Finite-size gap criteria for a spin-1 chain with a polarized valence bond

On an infinite chain with the spin-1 states |+⟩, |0⟩, |−⟩, Ω has amplitudes ⋯A(s₁)A(s₂)⋯, where
A(+) = [[0,1], [0,0]]
A(0) = [[1,0], [0,−4]]
A(−) = [[0,0], [−1,0]]
In H = Σhᵢ, each h projects 2 adjacent sites on the kernel of their density matrix in Ω. Bound the bulk gap Δ.

All bounds are rounded outwards (lower ones down, upper ones up). The percentage width comes from the printed bounds, as does the percentage after “at least”, which is rounded down.

The entries of A(s₁)A(s₂) give the 2-site states that occur in Ω:
(1,1): −|+−⟩ + |00⟩
(1,2): −4|+0⟩ + |0+⟩
(2,1): 4|0−⟩ − |−0⟩
(2,2): 16|00⟩ − |−+⟩
They span 4 of 9 dimensions. Products of length 2 span all 2×2 matrices and 3 sites have exactly 4 zero-energy states. So on any longer stretch those differ only by their end indices, and Ω is the infinite chain's only one. The range of h is the orthogonal complement, spanned by these orthogonal vectors (squared norms in brackets):
φ₁ = |++⟩ (1)
φ₂ = |−−⟩ (1)
φ₃ = |+0⟩ + 4|0+⟩ (17)
φ₄ = |+−⟩ + |00⟩ + 16|−+⟩ (258)
φ₅ = |0−⟩ + 4|−0⟩ (17)

H² is H plus anticommutators, and only those of overlapping terms can be negative. Projectors obey {h₁,h₂} ≥ −c(h₁ + h₂), where c² is the largest eigenvalue x < 1 of h₁h₂. Its distinct blocks with such an x above 0, with the inner products of the unnormalized vectors:
φ₁|0⟩, φ₃|+⟩ against |0⟩φ₁, |+⟩φ₃: [[0,1], [4,4]]; (289x − 16)(x − 1) = 0; x = 16/289
φ₁|−⟩, φ₃|0⟩, φ₄|+⟩ against |−⟩φ₁, |0⟩φ₃, |+⟩φ₄: [[0,0,1], [0,4,1], [16,4,16]]; (16641x − 64)(289x − 16)(x − 1) = 0; x = 16/289
φ₃|−⟩, φ₄|0⟩, φ₅|+⟩ against |−⟩φ₃, |0⟩φ₄, |+⟩φ₅: [[0,4,1], [16,1,4], [16,16,0]]; x = 0.00698
So c ≤ 4/17: H² ≥ (1 − 2c)H gives Δ ≥ 9/17.

Finite-size criteria. Let εₘ be the least nonzero level of m consecutive terms. Here ε₂ ≥ 13/17, so for weights wⱼ the translates of (Σwⱼhⱼ)² sum to at least ε₂(Σwⱼ)²H/2, by Cauchy–Schwarz. That sum counts the products of terms n apart with weight qₙ = Σwⱼwⱼ₊ₙ. Compared with q₁H², it lacks only products of commuting terms, which are ≥ 0, and h² = h bounds its excess.
Knabe's flat weights: w = (1, 1), q = (2, 1), so H² + H ≥ (2²/2)·13/17H, and Δ ≥ 9/17.

The transfer map E(X) = ΣA(s)XA(s)ᵀ is [[1,1], [1,16]] on X₁₁,X₂₂ and −4 on X₁₂ (likewise transposed). From (x + 4)²(x² − 17x + 15) = 0 its top eigenvalue is λ = (17 + √229)/2, with left eigenvector L = diag(1, 15.07) and right R = diag(1, 15.07). The next in modulus is −4, so the correlation length is 0.719.

Upper bound. Superpose, with phases zˣ = e^(ikx), the states in which site x has B in place of A, where B(+) = e₂₂, B(0) = 0, B(−) = 0 in matrix units eᵢⱼ. A term of H feels only the copies with B under it, and each φ with N ≠ 0 contributes (from unrounded λ, L and R, here and below):
φ | N = ⟨φ|BA + zAB⟩ | tr(N†LNR)/‖φ‖²
φ₁ | ze₁₂ | 15.07
φ₃ | (−4−16z)e₂₂ | 3632 + 1709 cos k
φ₄ | −e₂₁ | 0.05840
The sum 3647 + 1709 cos k, over λ²tr(LR) = 58852, is the energy per site: 0.03293 at k = π. Copies 0,1,2,3 sites apart overlap by 0.0620, 0, 0, 0, and the Fourier sum of all overlaps is the squared norm per site, 0.06197. So Δ ≤ 0.532. The single mode Σₓe^(ikx)(Oₓ − ⟨O⟩)Ω with O = |+⟩⟨0| and k = π gives 0.533. Optimizing B on 1, 2, 3, 4, 5 sites (8, 24, 72, 216, 648 parameters, 2 s) gives Δ ≤ 0.53102, 0.530936, 0.530932, 0.530932, 0.530932 at k = π.

The lower bounds from each length follow. A semidefinite program also finds a γ for which H² − γH splits into positive m-term pieces and positive distant products, so Δ ≥ γ.
m | largest matrix | εₘ ≥ | Knabe | unknowns in the program | γ | seconds
2 | 7 | 13/17 | 9/17 | 5 | 0.529412 | 0.03
3 | 19 | 0.6677 | 0.501 | 59 | 0.53078 | 0.07
4 | 51 | 0.6200 | 37/75 | 525 | 0.530908 | 0.3
5 | 141 | 0.5934 | 0.491 | – | not run | 0.06
6 | 393 | 0.5771 | 0.492 | – | not run | 0.3

So 0.530908 ≤ Δ ≤ 0.530932, a width of 0.0045% of the upper bound. The level ε₆ exceeds Δ by at least 8.6%.

Multiplying A(0) by t and rebuilding h gives these brackets, from γ on 4 terms and B on 4 sites:
t | correlation length | Δ
1/3 | 0.617 | 0.609 to 0.610
1/2 | 0.691 | 0.551 to 0.552
1 | 0.719 | 0.530 to 0.531
2 | 0.721 | 0.529 to 0.530
3 | 0.721 | 0.529 to 0.530